Anharmonic zero-point energy of SBr₂

In dimensionless normal coordinates q ∈ ℝ³, without rotational and Coriolis terms, model SBr₂ by H = Σωᵢ(pᵢ² + qᵢ²)/2 + V₃ + V₄ + 0.004Σqᵢ⁶, with pᵢ = −i∂ᵢ. In cm⁻¹, ω₁ = 398 (S–Br stretch), ω₂ = 393 (S–Br stretch) and ω₃ = 125 (bend), and

V₃ = −41q₁²q₂ − 3q₁²q₃ − 8.6q₂³ − 8.5q₂²q₃ − 1.7q₃³,
V₄ = 0.64q₁⁴ + 3.5q₁²q₂² − 0.8q₁²q₃² + 0.13q₂⁴ − 0.29q₂²q₃² + 0.077q₃⁴.

These are the leading terms, rounded, of a fit to B3LYP/def2-TZVPP gradients, and the sextic wall is added by hand. Bound the lowest eigenvalue E. All claims are about this model, not about experiment.

Bounds, including any figure marked "at least", are rounded outwards (lower ones down, upper ones up), and the threshold for t is rounded up. Widths and percentages come from the printed numbers.

The wall is needed. Without it, the potential along q = t(0, 1, 1) is 259t² − 18.8t³ − 0.083t⁴, negative beyond t = 13.1, so a wave packet moved out there has arbitrarily low energy.

The harmonic ground state has energy 458, plus ¾(0.64 + 0.13 + 0.077) + ¼(3.5 − 0.8 − 0.29) = 1.23775 from V₄ and 0.0225 from the wall. So E ≤ 459.26025. At second order, V₃'s mean slopes lower this by 33.4²/786 + 8.3²/250 = 1.695, and its three-quantum states by 0.429 (0.353 from q₁²q₂). The result, 457.136, is no bound.

For polynomials Wᵢ(q), ‖(∂ᵢ + Wᵢ)ψ‖² ≥ 0 says that pᵢ² ≥ ∂ᵢWᵢ − Wᵢ². So E ≥ L if the potential plus Σωᵢ(∂ᵢWᵢ − Wᵢ²)/2 − L is a sum of squares. A semidefinite program finds W and Gram matrices of sizes 13 and 7, which are then made exact and checked. The slack is the distance from L to the best upper bound, 457.147, relative to the 2.11 by which the harmonic state lies above that.

terms in Wᵢ | coefficients | L | slack | time
linear | 7 | 351.1 | 5030% | 100 ms
linear, and qᵢ², qᵢ³ | 12 | 416.9 | 1910% | 100 ms
any quadratic (without qᵢ³) | 17 | 454.7 | 116% | 90 ms
cubic in qᵢ and one other mode | 30 | 456.94 | 9.8% | 90 ms
any cubic | 33 | 456.95 | 9.3% | 100 ms

Ritz's method gives E ≤ 457.570 with up to 2 quanta (10 states), 457.148 with up to 4 quanta (35 states) and 457.147 with up to 6 quanta (84 states). Up to 14 quanta change none of these digits.

The last certificate's largest terms are

W₁ ≈ q₁ − 0.073q₁q₂ + 0.001q₁q₂² + 0.001q₁³ − 0.001q₁q₃²
W₂ ≈ 0.999q₂ − 0.059 − 0.03q₁² − 0.022q₂² − 0.013q₂q₃
W₃ ≈ 0.999q₃ − 0.033 − 0.028q₂² − 0.026q₁² − 0.014q₃²

To first order, −41q₁²q₂ calls for 2·(−41)/1189 = −0.069 as the coefficient of q₁q₂ in W₁; the optimum has −0.073. The dual program is a relaxation: it minimizes the energy over moments of q that obey just these inequalities. The next table gives the fall in L when one Wᵢ alone is kept linear, and uncertified moments for linear W / cubic W / the best Ritz state.

mode | loss | ⟨q⟩ | ⟨q²⟩ | ⟨q⁴⟩
1 (398) | 20 | 0 | 0.638 / 0.503 / 0.503 | 32.85 / 0.61 / 0.76
2 (393) | 26 | 0.039 / 0.085 / 0.085 | 0.671 / 0.511 / 0.510 | 23.45 / 0.68 / 0.78
3 (125) | 2.3 | 0.098 / 0.068 / 0.068 | 0.947 / 0.507 / 0.507 | 42.29 / 0.77 / 0.77

Of the first row's slack, the second row (one-mode terms) removes 62%, and the fourth (those and pairs of modes) 99.80%. For this model of SBr₂, 456.95 ≤ E ≤ 457.147, a width of 0.043% of E. The harmonic value 458 is too high by at least 0.85, and the second-order one is not excluded. With the wall raised from 0.004, the same methods give [457.08, 457.20] (width 0.12) at 0.012 and [457.22, 457.36] (width 0.14) at 0.04.

Gaps and ratios use the printed bounds unless stated. Intermediate decimals and uncertified values are each rounded from full precision, but the second-order result uses the printed terms. The final lower bound is the row 'any cubic', and needs its whole certificate, not just the terms printed.